The low levels of an electron and 7 charges in a centred squashed octahedron

Centre 1 (charge 6) is at (0,0,0); centres 2–5 (charge −0.25) are at height z = 0, 3 from the z axis, at azimuths 0°, 90°, 180° and 270°; centre 6 (charge −0.25) is at (0,0,2.4); centre 7 (charge −0.25) is at (0,0,−2.4). They are held fixed. An electron in ℝ³, at distances r₁, …, r₇ from them, has H = −½Δ − 6/r₁ + 0.25/r₂ + … + 0.25/r₇ in atomic units. Which levels lie below −1.125, and in what order?

Bounds are rounded outwards (lower ones down, upper ones up). Gaps come from the printed bounds.

The point group D₄h makes the sites within {2–5} and {6,7} equivalent. Its 10 symmetry sectors are named here by a function that belongs to each, about the centroid, (s) being the invariant one and φ the azimuth; (x,y) and (xz) are 2-fold. The second level of (s) is called 2(s). One s orbital on each of the 7 sites spans 3×(s), (x,y), (z) and (x²−y²), and the 21 p orbitals span 2×(s), 4×(x,y), 3×(z), (xy), 2×(xz), (x²−y²), (z(x²−y²)) and (sin 4φ).

Charge 6 alone has shells at −18, −9/2 and −2, and the others add 0.542 at its site. First-order perturbation theory within each shell is uncertified, and its states, described in brackets, needn't resemble the true ones. Matched to each sector's levels by rank, it puts 1(s) (1s) near −17.46, 1(x,y) (2p) near −3.961, 2(s) (2s) near −3.958, 1(z) (2p) near −3.953, 1(xy) (3d) near −1.485, 3(s) (mostly 3s) near −1.484, 2(x,y) (3p) near −1.482, 1(xz) (3d) near −1.476, 1(x²−y²) (3d) near −1.459, 2(z) (3p) near −1.459 and 4(s) (mostly 3d) near −1.426.

By Birman–Schwinger, the levels below −(1.5)²/2 are as many as the eigenvalues above 1.5 of Σ ZᵢPᵢₙ/n, where Zᵢ is site i's charge and Pᵢₙ projects on its shell n of Sturmians (hydrogen orbitals with exponent 1.5) in the inner product of −½Δ + 1.125. Past shell N, 0 ≤ 1/n ≤ 1/(N+1). The count is largest with 1/(N+1) for the charge 6 and 0 for the negative ones, and smallest the other way round. The larger count is finite once 6/(N+1) < 1.5, from N = 4 on. Interval arithmetic gives these numbers of levels in each sector, and of states in all:
N | (s) | (x,y) | (z) | (xy) | (xz) | (x²−y²) | others | states | time
2 | ≥2 | ≥1 | ≥1 | ≥0 | ≥0 | ≥0 | ≥0 | ≥5 | 20 ms
3 | ≥4 | ≥2 | ≥2 | ≥1 | ≥1 | ≥1 | ≥0 | ≥14 | 30 ms
4 | 4 | 2 | 2 | 1 | 1 | 1 | 0 | 14 | 80 ms
So exactly 14 states, not counting spin, lie below −1.125.

Moving the exponent from 1.5 until a count changes encloses each level E.
level | N=4 (0.2 s) | N=8 (0.5 s) | N=12 (3.7 s) | functions | last gap/(−E)
1(s) | [−18.0, −16.2] | [−17.97, −17.00] | [−17.75, −17.25] | 395 | 3%
2(s) | [−4.33, −3.56] | [−4.05, −3.79] | [−4.04, −3.86] | 395 | 5%
3(s) | [−1.78, −1.29] | [−1.54, −1.41] | [−1.514, −1.440] | 395 | 5%
4(s) | [−1.72, −1.28] | [−1.51, −1.39] | [−1.453, −1.417] | 395 | 3%
1(x,y) | [−4.45, −3.62] | [−4.16, −3.88] | [−4.030, −3.935] | 616 | 2%
2(x,y) | [−1.71, −1.29] | [−1.58, −1.41] | [−1.539, −1.456] | 616 | 6%
1(z) | [−4.43, −3.60] | [−4.15, −3.87] | [−4.021, −3.926] | 341 | 2%
2(z) | [−1.68, −1.28] | [−1.56, −1.40] | [−1.519, −1.438] | 341 | 6%
1(xy) | [−1.82, −1.36] | [−1.564, −1.467] | [−1.506, −1.481] | 284 | 2%
1(xz) | [−1.83, −1.35] | [−1.556, −1.458] | [−1.497, −1.472] | 517 | 2%
1(x²−y²) | [−1.82, −1.32] | [−1.55, −1.43] | [−1.482, −1.455] | 326 | 2%
Of 47 pairs of levels in different sectors, these columns order 24, 24 and 28. N = 12 proves 1(s) < (2(s), 1(x,y), 1(z), not fully ordered) < (2(x,y), 2(z), 3(s), 1(xy), 1(xz), 1(x²−y²), 4(s), not fully ordered).

The counts are also what Lehmann's method needs. If (H−λ)(H+1.125) is negative on the span of m independent trial functions of a sector, the top m of its counted levels lie above λ. With Ritz's upper bounds, even-tempered s, p, d and f Gaussians of that symmetry give
1(s) in [−17.45911, −17.45830], 2(s) in [−3.95919, −3.95843], 3(s) in [−1.4900, −1.4876] and 4(s) in [−1.4323, −1.4297] (180 functions, 31 s);
1(x,y) in [−3.96165, −3.96125] and 2(x,y) in [−1.4861, −1.4845] (162 functions, 64 s);
1(z) in [−3.95294, −3.95255] and 2(z) in [−1.4673, −1.4657] (113 functions, 16 s);
1(xy) in [−1.4890, −1.4860] (54 functions, 10 s);
1(xz) in [−1.4797, −1.4769] (86 functions, 30 s);
1(x²−y²) in [−1.4628, −1.4603] (97 functions, 15 s).
Taking the better of each pair of bounds, 1(s) < 1(x,y) < 2(s) < 1(z) < (3(s), 1(xy), 2(x,y), not fully ordered) < 1(xz) < 2(z) < 1(x²−y²) < 4(s).

The first excitation, to 1(x,y), costs between 13.4 and 13.5. Among the pairs of levels in different sectors that the first-order estimate orders, these bounds confirm 44 and reverse none.

With all lengths times 1.5, N = 12 gives 1(s) in [−17.99, −17.31], 1(x,y) in [−4.27, −4.08], 2(s) in [−4.20, −4.02], 1(z) in [−4.27, −4.08], 3(s) in [−1.682, −1.617], 1(xy) in [−1.693, −1.632], 2(x,y) in [−1.71, −1.59], 1(xz) in [−1.689, −1.627], 2(z) in [−1.70, −1.58], 1(x²−y²) in [−1.689, −1.627] and 4(s) in [−1.662, −1.574]. These enclosures don't show that any pair changes order.